The order of the low levels of HeH₃³⁺ (line, R = 3 bohr)

Two electrons move in the continuum around fixed nuclei: He, H(1), H(2) and H(3) lie on a line in that order, with spacing R, where R = 3. In atomic units Ĥ = h₁ + h₂ + 1/r₁₂, with h = −∇²/2 − 2/r_He − 1/r_H(1) − 1/r_H(2) − 1/r_H(3). Energies omit the nuclear repulsion, 2·1/3 + 2/3 + 1/6 + 2/6 + 2/9 ≈ 2.056. The point group is C∞v, of whose rotations about the z axis only multiples of 45° are used to sort the states. Levels are numbered 1¹Σ⁺, 2¹Σ⁺, … in each sector. How much of their order can be proved?

Bounds are rounded outwards (lower ones down, upper ones up). Gaps come from the printed numbers.

The states of h below −0.601 are counted by the eigenvalues above 1 of its Birman–Schwinger kernel. Expanding that in 2024 Sturmians, with a bound on the rest, shows that eigenvalue number 24 is at most 0.997, so there are only 23: 9×σ + 5×π + 2×δ. Gaussian orbitals |i⟩ approximate those, and 5×σ + 2×π more allow for correlation. Bounds on their residuals prove h ≥ Σ eᵢ|i⟩⟨i| − 0.601(1 − P), where P projects on all 32. These are the main ones used below, with their radius about the centre of charge, their mean inverse distance from each kind of centre (which shows where they sit) and their e:

orbital | √⟨r²⟩ | ⟨1/r_He⟩ | ⟨1/r_H(1)⟩ | ⟨1/r_H(2)⟩ | ⟨1/r_H(3)⟩ | e
1σ | 3.66 | 2.00 | 0.34 | 0.17 | 0.11 | −2.6337
2σ | 1.84 | 0.34 | 0.97 | 0.43 | 0.19 | −1.6664
3σ | 3.07 | 0.22 | 0.43 | 0.89 | 0.37 | −1.4645
4σ | 4.97 | 0.17 | 0.24 | 0.42 | 0.90 | −1.1886
1π | 3.5 | 0.46 | 0.38 | 0.21 | 0.13 | −1.1151
2π | 3.7 | 0.28 | 0.33 | 0.34 | 0.21 | −0.9457

Without repulsion a configuration has its bare energy, the sum of its e. A state with an electron outside P is only known to lie above −2.6337 − 0.601 = −3.2347, a ceiling on every bound from these orbitals. Bazley's projection restores part of the repulsion: by Cauchy–Schwarz, 1/r₁₂ is at least the operator that is (Q r₁₂ Q)⁻¹ on a set Q of configurations and 0 elsewhere, so that replacement lowers every level. Here Q holds all 1024 products, and the true Ĥ in the same space gives upper bounds (59 s). Each gap is relative to the level's distance below the one-electron ion at −2.615.

level | leading configuration (uncertified) | its bare energy | lower | upper | gap
1¹Σ⁺ | (1σ)² 81% | −2.6337 − 2.6337 = −5.2674 | −4.268 | −4.150 | 7.7%
1³Σ⁺ | 1σ 2σ 77% | −2.6337 − 1.6664 = −4.3001 | −4.029 | −4.004 | 1.8%
2¹Σ⁺ | 1σ 2σ 56% | −2.6337 − 1.6664 = −4.3001 | −4.020 | −3.987 | 2.4%
2³Σ⁺ | 1σ 3σ 72% | −2.6337 − 1.4645 = −4.0982 | −3.872 | −3.846 | 2.1%
3¹Σ⁺ | 1σ 3σ 55% | −2.6337 − 1.4645 = −4.0982 | −3.855 | −3.819 | 3.0%
3³Σ⁺ | 1σ 4σ 89% | −2.6337 − 1.1886 = −3.8223 | −3.676 | −3.653 | 2.2%
4¹Σ⁺ | 1σ 4σ 82% | −2.6337 − 1.1886 = −3.8223 | −3.672 | −3.645 | 2.6%
1³Π | 1σ 1π 48% | −2.6337 − 1.1151 = −3.7488 | −3.437 | −3.415 | 2.8%
1¹Π | 1σ 2π 53% | −2.6337 − 0.9457 = −3.5794 | −3.434 | −3.412 | 2.8%

The same calculation puts every other level at −3.318 or above, so exactly 4·1 + 1·2 + 3·3 + 1·6 = 21 states lie lower, counting each level's spin and spatial degeneracy. The proved order is 1¹Σ⁺ < {1³Σ⁺, 2¹Σ⁺} < {2³Σ⁺, 3¹Σ⁺} < {3³Σ⁺, 4¹Σ⁺} < {1³Π, 1¹Π}, with overlapping enclosures in braces.

Separate Temple–Lehmann bounds with correlated Gaussians narrow 1¹Σ⁺ to [−4.1610107, −4.1609169], 1³Σ⁺ to [−4.004900, −4.004617], 2¹Σ⁺ to [−3.98923, −3.98878], 3¹Σ⁺ to [−3.82218, −3.82138], 4¹Σ⁺ to [−3.6482, −3.6465] and 1³Π to [−3.41732, −3.41598]. That sharpens the order to 1¹Σ⁺ < 1³Σ⁺ < 2¹Σ⁺ < 2³Σ⁺ < 3¹Σ⁺ < 3³Σ⁺ < 4¹Σ⁺ < {1¹Π, 1³Π}.

Where one configuration makes up at least half of both a triplet and a singlet of the same symmetry, the best of these enclosures test Hund's rule. The means are those of the pure configuration in each spin:

configuration | levels | ⟨r₁₂⟩ | ⟨1/r₁₂⟩ | singlet − triplet | lower level
1σ 2σ | 1³Σ⁺, 2¹Σ⁺ | 3.61, 3.57 | 0.319, 0.346 | [0.015387, 0.016120] | triplet
1σ 3σ | 2³Σ⁺, 3¹Σ⁺ | 5.79, 5.77 | 0.209, 0.223 | [0.02382, 0.05062] | triplet
1σ 4σ | 3³Σ⁺, 4¹Σ⁺ | 7.88, 7.86 | 0.157, 0.168 | [0.0048, 0.0295] | triplet